Order of two Bloch levels at Γ in a face-centred cubic lattice with space group Fm3̄

A particle in the infinite continuum has H = −∇² + V, with

V = 1.5 C₁ − 0.6 C₂ + 0.1 C₃
C₁ = cos x cos y cos z
C₂ = cos 2x cos 2y cos 2z
C₃ = cos(4x + 2z) + cos(4x − 2z) + cyclic

Lengths are in units of a/2π and energies of (2πħ/a)²/2m, for a cube of side a. Reciprocal vectors G = (h, j, l) have integer entries that are all even or all odd, and |G|² = h² + j² + l².

At Bloch vector k = (0, 0, 0), sector A is even under (x, y, z) → (x, −y, z), and odd under (−x, y, z) and (x, y, −z). Sector B is even under (−y, z, −x), and odd under (−x, y, z). Bound their lowest levels, E_A and E_B, and Δ = E_B − E_A. “+ cyclic” adds the two images, under x → y → z → x, of all the terms before it in its sum.

Bounds and percentage ranges are rounded outwards (lower limits down, upper ones up). Percentages and bounds on Δ come from the printed numbers.

Term by term V ≥ −(1.5×1 + 0.6×1 + 0.1×6) = −2.7, and subdividing the cell proves V ≥ v = −1.51.

Sector A has symmetrized waves of kinetic energy 3, 8, 11, …, of which 21 are needed.

function | kinetic energy t | mean square
f₁ = sin x cos y sin z | 3 | 1/8
f₂ = sin 2x sin 2z | 8 | 1/4
f₃ = sin 3x cos y sin z | 11 | 1/8
f₄ = sin x cos 3y sin z | 11 | 1/8
f₅ = sin x cos y sin 3z | 11 | 1/8
f₆ = sin 2x cos 2y sin 2z | 12 | 1/8
f₇ = sin 3x cos 3y sin z | 19 | 1/8
f₈ = sin 3x cos y sin 3z | 19 | 1/8
f₉ = sin x cos 3y sin 3z | 19 | 1/8
f₁₀ = sin 2x sin 4z | 20 | 1/4
f₁₁ = sin 5x cos y sin z | 27 | 1/8
f₁₂ = sin 3x cos 3y sin 3z | 27 | 1/8
f₁₃ = sin x cos 5y sin z | 27 | 1/8
f₁₄ = sin x cos y sin 5z | 27 | 1/8
f₁₅ = sin 5x cos y sin 3z | 35 | 1/8
f₁₆ = sin 3x cos 5y sin z | 35 | 1/8
f₁₇ = sin x cos 3y sin 5z | 35 | 1/8
f₁₈ = sin 4x cos 4y sin 2z | 36 | 1/8
f₁₉ = sin 4x cos 2y sin 4z | 36 | 1/8
f₂₀ = sin 2x cos 2y sin 6z | 44 | 1/8
f₂₁ = sin 6x sin 4z | 52 | 1/4

C₁f₁ = (1/8) f₂ + (1/8) f₆
C₂f₁ = (1/8) f₁ − (1/8) f₃ + (1/8) f₄ − (1/8) f₅ − (1/8) f₇ + (1/8) f₈ − (1/8) f₉ + (1/8) f₁₂
C₃f₁ = (1/2) f₃ − (1/2) f₄ − (1/2) f₅ + (1/2) f₇ − (1/2) f₈ − (1/2) f₉ − (1/2) f₁₁ − (1/2) f₁₃ + (1/2) f₁₄ + (1/2) f₁₅ + (1/2) f₁₆ + (1/2) f₁₇
Vf₁ = −0.075 f₁ + 0.1875 f₂ + 0.125 f₃ − 0.125 f₄ + 0.025 f₅ + 0.1875 f₆ + 0.125 f₇ − 0.125 f₈ + 0.025 f₉ − 0.05 f₁₁ − 0.075 f₁₂ − 0.05 f₁₃ + 0.05 f₁₄ + 0.05 f₁₅ + 0.05 f₁₆ + 0.05 f₁₇
C₁f₂ = (1/4) f₁ + (1/4) f₃ + (1/4) f₅ + (1/4) f₈
C₂f₂ = (1/4) f₁₉
C₃f₂ = −f₆ − (1/2) f₁₀ + f₁₈ + f₂₀ + (1/2) f₂₁
Vf₂ = 0.375 f₁ + 0.375 f₃ + 0.375 f₅ − 0.1 f₆ + 0.375 f₈ − 0.05 f₁₀ + 0.1 f₁₈ − 0.15 f₁₉ + 0.1 f₂₀ + 0.05 f₂₁

So f₁ has energy θ = 3 − 0.075 = 2.925, and squared couplings (after normalization) w₂ = 0.1875²×2 = 0.0703125, w₃ = 0.125² = 0.015625, w₄ = 0.125² = 0.015625, w₅ = 0.025² = 0.000625, w₆ = 0.1875² = 9/256, w₇ = 0.125² = 0.015625, w₈ = 0.125² = 0.015625, w₉ = 0.025² = 0.000625, w₁₁ = 0.05² = 0.0025, w₁₂ = 0.075² = 0.005625, w₁₃ = 0.05² = 0.0025, w₁₄ = 0.05² = 0.0025, w₁₅ = 0.05² = 0.0025, w₁₆ = 0.05² = 0.0025 and w₁₇ = 0.05² = 0.0025. Orthogonal to f₁ and f₂, H ≥ t + v ≥ 11 − 1.51 = 9.49. So E = 2.8988 is a lower bound if the Schur complement of H − E on f₁ and f₂ is nonnegative. Each other function lowers that by at most the product of its couplings over t + v − E, which leaves 1/8 × [[a, b], [b, c]], with
a = 0.0262 − 0.031875/6.5912 − (9/256)/7.5912 − 0.031875/14.5912 − 0.013125/22.5912 − 0.0075/30.5912 ≥ 0.01372
c = 10.2024 − 0.28125/6.5912 − 0.01/7.5912 − 0.140625/14.5912 − 0.005/15.5912 − 0.0325/31.5912 − 0.01/39.5912 − 0.005/47.5912 ≥ 10.14706
|b| = |0.375 − 0.05625/6.5912 + 0.01875/7.5912 + 0.046875/14.5912| ≤ 0.37215
As a > 0 and ac ≥ b², E_A ≥ 2.8988. From above, f₁ + u f₂ has energy (2.925 + 0.75 u + 16 u²)/(1 + 2 u²), and u = −0.037 gives E_A ≤ 2.9112.

Sector B starts at t = 3, 11, 12, …, of which ten are needed.

function | t | mean square
g₁ = sin x sin y sin z | 3 | 1/8
g₂ = sin 3x sin y sin z + cyclic | 11 | 3/8
g₃ = sin 2x sin 2y sin 2z | 12 | 1/8
g₄ = sin 3x sin 3y sin z + cyclic | 19 | 3/8
g₅ = sin 4x sin 2y sin 2z + cyclic | 24 | 3/8
g₆ = sin 5x sin y sin z + cyclic | 27 | 3/8
g₇ = sin 3x sin 3y sin 3z | 27 | 1/8
g₈ = sin 5x sin y sin 3z + cyclic | 35 | 3/8
g₉ = sin 4x sin 4y sin 4z | 48 | 1/8
g₁₀ = sin 6x sin 2y sin 4z + cyclic | 56 | 3/8

C₁g₁ = (1/8) g₃
C₂g₁ = −(1/8) g₁ + (1/8) g₂ − (1/8) g₄ + (1/8) g₇
C₃g₁ = (1/2) g₂ − (1/2) g₄ − (1/2) g₆ + (1/2) g₈
Vg₁ = 0.075 g₁ − 0.025 g₂ + 0.1875 g₃ + 0.025 g₄ − 0.05 g₆ − 0.075 g₇ + 0.05 g₈
C₁g₃ = (1/8) g₁ + (1/8) g₂ + (1/8) g₄ + (1/8) g₇
C₂g₃ = (1/8) g₉
C₃g₃ = −(1/2) g₅ + (1/2) g₁₀
Vg₃ = 0.1875 g₁ + 0.1875 g₂ + 0.1875 g₄ − 0.05 g₅ + 0.1875 g₇ − 0.075 g₉ + 0.05 g₁₀

Here θ = 3 + 0.075 = 3.075, and w₂ = 0.025²×3 = 0.001875, w₃ = 0.1875² = 9/256, w₄ = 0.025²×3 = 0.001875, w₆ = 0.05²×3 = 0.0075, w₇ = 0.075² = 0.005625 and w₈ = 0.05²×3 = 0.0075. Keeping g₁ and g₃, with E = 3.0697 below 11 − 1.51:
a = 0.0053 − 0.001875/6.4203 − 0.001875/14.4203 − 0.013125/22.4203 − 0.0075/30.4203 ≥ 0.00404
c = 8.9303 − (27/256)/6.4203 − (27/256)/14.4203 − 0.0075/19.4203 − (9/256)/22.4203 − 0.005625/43.4203 − 0.0075/51.4203 ≥ 8.90432
|b| = |0.1875 + 0.0140625/6.4203 − 0.0140625/14.4203 + 0.0140625/22.4203| ≤ 0.18935
As a > 0 and ac ≥ b², E_B ≥ 3.0697. From above, g₁ + u g₃ has energy (3.075 + 0.375 u + 12 u²)/(1 + u²), and u = −0.021 gives E_B ≤ 3.0711.

So far 0.1585 ≤ Δ ≤ 0.1723, which already puts A lower. Now let P project on a sector's n functions of least kinetic energy, listed above or not. Ritz's upper bound ignores the rest. Schur's lower bound keeps the couplings to them, but lowers V to −1.51 among them. Aronszajn's lowers W = V + 1.51 ≥ 0 to WP(PWP)⁻¹PW, and also bounds the second level, which Temple's inequality needs.

sector | n | Ritz (upper) | Schur | Aronszajn | Temple | (upper − best lower)/splitting | time
A | 1 | 2.925 | 2.892 | 2.893 | 2.872 | 19% | 4 ms
A | 5 | 2.9077 | 2.8995 | 2.8996 | 2.8891 | 4.8% | 5 ms
A | 11 | 2.90143 | 2.90054 | 2.90054 | 2.89706 | 0.53% | 6 ms
A | 25 | 2.9005963 | 2.9005923 | 2.9005923 | 2.9005679 | 0.0024% | 8 ms
A | 60 | 2.90059252 | 2.90059247 | 2.90059247 | 2.90059207 | 3.0×10⁻⁵% | 16 ms
B | 1 | 3.0750 | 3.0690 | 3.0690 | 3.0657 | 3.5% | 4 ms
B | 3 | 3.07075 | 3.06978 | 3.06978 | 3.06785 | 0.57% | 6 ms
B | 7 | 3.07009 | 3.06982 | 3.06983 | 3.06911 | 0.15% | 5 ms
B | 17 | 3.06984163 | 3.06984159 | 3.06984159 | 3.06984140 | 2.4×10⁻⁵% | 5 ms

Hence 0.16924907 ≤ Δ ≤ 0.16924916, and A is lower. Among all the levels at this k (uncertified), E_A is shared by bands 6 to 8 and E_B is band 9.

First-order perturbation theory gives Δ = 0.15. Second order gives 2.925 − 0.0703125/5 − 0.031875/8 − (9/256)/9 − 0.031875/16 − 0.013125/24 − 0.0075/32 ≈ 2.90027344 for A, which is provably too low, by about 0.19% of |Δ|. For B it gives 3.075 − 0.001875/8 − (9/256)/9 − 0.001875/16 − 0.013125/24 − 0.0075/32 ≈ 3.06996094, which is provably too high, by 0.070% to 0.071% of |Δ|.

Against E_B ≈ 3.0698416, at n = 7 the Ritz value, 3.0700805, is 0.0002389 too high and the Schur bound, 3.0698297, is 0.0000119 too low. The omitted part of the state has mean kinetic energy 35.01 and mean potential −0.008 (uncertified), where the bound assumes −1.51. Giving every omitted function the least of their kinetic energies, 35, makes the Schur bound 3.0698296, which changes its error by under 5%. Using the floor −2.7 instead makes the Schur bound 3.0698195, which multiplies its error by 1.9.